Three charges: a moment bootstrap for the energy, and which identities to add

Particles 1, 2 and 3 move with masses 1, 1 and 0.2 and charges −1, −1 and 4, and their centre of mass is at rest. The distances of 1 and 2 from 3 are a and b, and from each other u. Throughout, ∇² stands for Σ∇ᵢ²/mᵢ and ∇f·∇g for Σ∇ᵢf·∇ᵢg/mᵢ, summed over the moving particles. E is the ground-state energy. In units with ħ = 1, in which the Coulomb energy of unit charges at unit distance is 1,
  H = −∇²/2 + V, with V = −4/a − 4/b + 1/u.
A large variational calculation gives E ≈ −2.63085 (computed), and the continuum starts at −4/3. The task is to prove a lower bound without a basis set.

Use Hylleraas's coordinates s = a + b, t = a − b and u. Let p = ab, and let c = (a² + b² − u²)/(2ab) be the cosine of the angle at 3. So V = 1/u − 4s/p, and the configurations are |t| ≤ u ≤ s. The lowest state is unique and has no nodes, so it is a function of s, t and u that is even in t. With Δ = ∇²,
  |∇s|² = 12 + 10c, |∇t|² = 12 − 10c, |∇u|² = 2, ∇s·∇t = 0, ∇s·∇u = s(1 − c)/u, ∇t·∇u = t(1 + c)/u, Δs = 12s/p, Δt = −12t/p, Δu = 4/u.

Let ψ be the lowest state, ⟨X⟩ the mean of X with weight |ψ|², and g = ∇ ln ψ. For any function f, ⟨f(H − E)⟩ = 0, which after integrating by parts reads
  ⟨f|g|²/2 + f(V − E) − Δf/4⟩ = 0.
For any vector field Y, integrating by parts gives
  ⟨Y·g + div Y/2⟩ = 0,
where div(h∇v) = ∇h·∇v + hΔv. Here Y and ∇f must stay bounded near the charges, have no jumps, and grow at most like a power, so that no boundary term is left. The bootstrap keeps a few of these identities, forgets that they come from a wave function, and allows any probability distribution of the configuration and of g that satisfies them. The bound is the lowest energy of any allowed distribution. An identity that this distribution already satisfies can't improve it alone. One that it violates may not either, if other distributions tie with it. To prove a bound, add the identities with multipliers, so that f and Y become sums, and κ multiplies the virial theorem, ⟨|g|²/2 − V′/2⟩ = 0, where V′ is the derivative of V with respect to a dilation, which multiplies each term by its degree in length. Completing the square in g gives
  ⟨f(V − E) − κV′/2 − Δf/4 + div Y/2 − |Y|²/(2(f + κ))⟩ ≤ 0, provided that f ≥ 0 and f + κ ≥ 0.
So if the function in these brackets is nowhere negative with E₀ in place of E, then (E − E₀)⟨f⟩ ≥ 0, and E ≥ E₀. “Proved” means that this was verified rigorously for all configurations by Bernstein subdivision. Proved bounds are rounded down, and the gaps and their percentages come from the bounds and E as printed. Limits are for ε → 0⁺, and a vanishing probability can still add to a mean that is large there. The distributions are rounded, so they meet even the kept identities only to within about 3% of their terms.

Each round scans a list of 25 simple identities for single additions, taking each f with its matching Y. It also looks for groups, by adding all the identities up to some degree and, if they gain, dropping the least useful in turn. It sets aside additions that gain too little, are numerically doubtful, or would bring more than 8 new identities or 20 in all. Of the rest it keeps the one with the largest estimate of ln(old gap/new gap)/(n + 1), even if another has a better bound. Here n is the number of identities added, and the gap is to the computed E. Any other additions shown are picked afterwards, and only if their bounds are worse and don't nearly tie. The tests on the distributions also come afterwards, and play no part in the choice.

Start with (1) and (2):
  (1) f = 1: ⟨|g|²⟩/2 + ⟨1/u⟩ − 4⟨s/p⟩ − E = 0.
  (2) Y = ∇s: ⟨∇s·g⟩ + 6⟨s/p⟩ = 0.
With f = 1 and Y = 0.667∇s, E ≥ −4.9 is proved, which leaves a gap of 2.3 to the computed E.
The allowed distribution with the lowest energy is about this one (computed), which no wave function has:
  probability 1 at s = 2/ε, t = 1/ε, u = 1/ε (both far away, in line on the same side of 3), with g = −0.667∇s
  probability 1.2ε at s = 2 + ε, t = 2, u = 2 (particle 2 at 3, in line on the same side of 3), with g = −0.667∇s

Round 1. Some of the candidate identities, tested on this distribution with E = −4.9:
  (3) The virial theorem, from ⟨[H, G]⟩ = 0 for the generator G of dilations: ⟨|g|²⟩/2 + ⟨1/u⟩/2 − 2⟨s/p⟩ = 0.
    Here the left side is 4.89 + 0 − 4.80 ≈ 0.09.
  (4) f = u: ⟨u|g|²⟩/2 − ⟨1/u⟩ + 1 − 4⟨su/p⟩ − E⟨u⟩ = 0.
    Here the left side tends to +∞.
  (5) Y = u∇s: ⟨u∇s·g⟩ + ⟨s(1 − c)/u⟩/2 + 6⟨su/p⟩ = 0.
    Here the left side tends to −∞.
  (6) Y = t∇t: ⟨t∇t·g⟩ + 6 − 6⟨t²/p⟩ − 5⟨c⟩ = 0.
    Here the left side is 0 + 6.0 − 36.8 − 5.0 ≈ −35.8.
  (7) f = u²: ⟨u²|g|²⟩/2 − 3 + ⟨u⟩ − 4⟨su²/p⟩ − E⟨u²⟩ = 0.
    Here the left side tends to +∞.
  (8) Y = u²∇s: ⟨u²∇s·g⟩ + ⟨s(1 − c)⟩ + 6⟨su²/p⟩ = 0.
    Here the left side tends to −∞.
  (9) Y = ∇u: ⟨∇u·g⟩ + 2⟨1/u⟩ = 0.
    Here the left side is 0 + 0 ≈ 0.00.
  (10) Y = u∇u: ⟨u∇u·g⟩ + 3 = 0.
    Here the left side is 0 + 3.00 ≈ 3.00.
Adding identities to those kept so far would give (computed):
  (3): no gain (meaning under about 1% of what is left to gain)
  (7) and (8): no gain
  (9): no gain
  (4), (5), (6) and (10): E ≥ −2.82
Keep (4), (5), (6) and (10). Leaving one of them out would give, for example (computed):
  (4), (5) and (6) alone: E ≥ −3.52
With f = 1 + 0.543u and Y = (0.68 + 0.212u)∇s − 0.15t∇t + 0.55u∇u, E ≥ −2.817 is proved, which leaves a gap of 0.19.
The allowed distribution with the lowest energy is about this one (computed), which no wave function has:
  probability 0.933 at s = 2.74, t = 0, u = 1.41 (62° apart as seen from 3), with g = −0.554∇s − 0.439∇u
  probability 0.067 at s = 1.72, t = 1.16, u = 1.16 (in line on the same side of 3), with g = −0.568∇s + 0.11∇t − 0.391∇u
  probability 0.79ε at s = 1.4/ε, t = 0, u = 0.4/ε (both far away, 33° apart as seen from 3), with g = −0.39∇s − 1.01∇u
  probability 0.23ε² at s = 1/ε + ε, t = 1/ε, u = 1/ε (particle 2 at 3, particle 1 far away, in line on the same side of 3), with g = −0.39∇s + 0.28∇t − 1.01∇u
  probability 0.11ε² at s = 1/ε² + 1/ε, t = 1/ε², u = 1/ε² + 1/ε (both far away, in line on opposite sides of 3), with g = −0.39∇s + 0.28∇t − 1.01∇u

Round 2. Some of the candidate identities, tested on this distribution with E = −2.817:
  (11) f = s: ⟨s|g|²⟩/2 + ⟨s/u⟩ − 3⟨s/p⟩ − 4⟨s²/p⟩ − E⟨s⟩ = 0.
    Here the left side is 11.5 + 1.9 − 4.9 − 18.7 + 11.0 ≈ 0.8.
  (12) Y = s∇s: ⟨s∇s·g⟩ + 6 + 6⟨s²/p⟩ + 5⟨c⟩ = 0.
    Here the left side is −36.0 + 6.0 + 28.1 + 2.5 ≈ 0.6.
  (9) as above.
    Here the left side is −1.39 + 1.44 ≈ 0.05.
  (3) as above.
    Here the left side is 3.05 + 0.36 − 3.30 ≈ 0.11.
  (13) Y = s∇u: ⟨s∇u·g⟩ + ⟨s(5 − c)/u⟩/2 = 0.
    Here the left side is −6.56 + 4.30 ≈ −2.26.
Adding identities to those kept so far would give (computed):
  (11) and (12): E ≥ −2.801
  (9): no gain
  (3): E ≥ −2.812
  (3), (11), (12) and (13): E ≥ −2.766
Keep (3), (11), (12) and (13). Leaving one of them out would give, for example (computed):
  (3), (11) and (12) alone: E ≥ −2.792
  (11), (12) and (13) alone: E ≥ −2.786
With f = 1 + 0.625s + 0.815u, Y = (1.45 + 0.3s + 0.33u)∇s − 0.33t∇t + (1.8u − 0.3s)∇u and κ = 1, E ≥ −2.768 is proved, which leaves a gap of 0.14.

Round 3. Some of the candidate identities:
  (14) Y = tu∇t: ⟨tu∇t·g⟩ + ⟨t²(1 + c)/u⟩/2 + ⟨u(6 − 5c)⟩ − 6⟨t²u/p⟩ = 0.
  (15) f = t²: ⟨t²|g|²⟩/2 + ⟨5c − 6⟩ + ⟨t²/u⟩ + 6⟨t²/p⟩ − 4⟨st²/p⟩ − E⟨t²⟩ = 0.
  (16) f = s²: ⟨s²|g|²⟩/2 − 6 + ⟨s²/u⟩ − 6⟨s²/p⟩ − 5⟨c⟩ − 4⟨s³/p⟩ − E⟨s²⟩ = 0.
  (17) Y = t²∇s: ⟨t²∇s·g⟩ + 6⟨st²/p⟩ = 0.
Adding identities to those kept so far would give (computed):
  (9): E ≥ −2.757
  (9), (14), (15), (16) and (17): E ≥ −2.659
  (15) and (17): no gain
Keep (9), (14), (15), (16) and (17). Leaving one of them out would give, for example (computed):
  (9), (14), (15) and (16) alone: E ≥ −2.702
  (9), (14), (16) and (17) alone: E ≥ −2.678
With f = 1 + 0.31s + 0.4838u + 0.004s² + 0.025t², Y = (1.0713 + 0.2s + 0.117u + 0.014t²)∇s + (−0.188t − 0.0055tu)∇t + (−0.43 − 0.04s + 1.075u)∇u and κ = 0.7, E ≥ −2.66 is proved, which leaves a gap of 0.029.

Round 4. Some of the candidate identities:
  (18) Y = t²∇u: ⟨t²∇u·g⟩ + ⟨t²(3 + c)/u⟩ = 0.
  (19) Y = st∇t: ⟨st∇t·g⟩ + ⟨s(6 − 5c)⟩ − 6⟨st²/p⟩ = 0.
  (20) Y = su∇s: ⟨su∇s·g⟩ + ⟨s²(1 − c)/u⟩/2 + ⟨u(6 + 5c)⟩ + 6⟨s²u/p⟩ = 0.
  (21) Y = s²∇s: ⟨s²∇s·g⟩ + 2⟨s(6 + 5c)⟩ + 6⟨s³/p⟩ = 0.
  (22) f = su: ⟨su|g|²⟩/2 + ⟨s(c − 3)/u⟩/2 + ⟨s⟩ − 3⟨su/p⟩ − 4⟨s²u/p⟩ − E⟨su⟩ = 0.
Adding identities to those kept so far would give (computed):
  (19): no gain
  (8), (18) and (20): E ≥ −2.6472
  (21): no gain
  (20) and (22): E ≥ −2.6557
Keep (8), (18) and (20). Leaving one of them out would give, for example (computed):
  (8) and (18) alone: E ≥ −2.6549
  (8) and (20) alone: E ≥ −2.6535
With f = 1 + 0.397s + 0.6046u + 0.007s² + 0.054t², Y = (1.1704 + 0.233s + 0.1985u + 0.012su + 0.027t² − 0.012u²)∇s + (−0.1787t − 0.015tu)∇t + (−0.41 − 0.156s + 1.395u + 0.04t²)∇u and κ = 0.85, E ≥ −2.6476 is proved, which leaves a gap of 0.017.
One more round was tried, but did not end in a better proved bound.

With 18 identities, the gap is 0.74% of the first one, and 1.3% of the binding energy.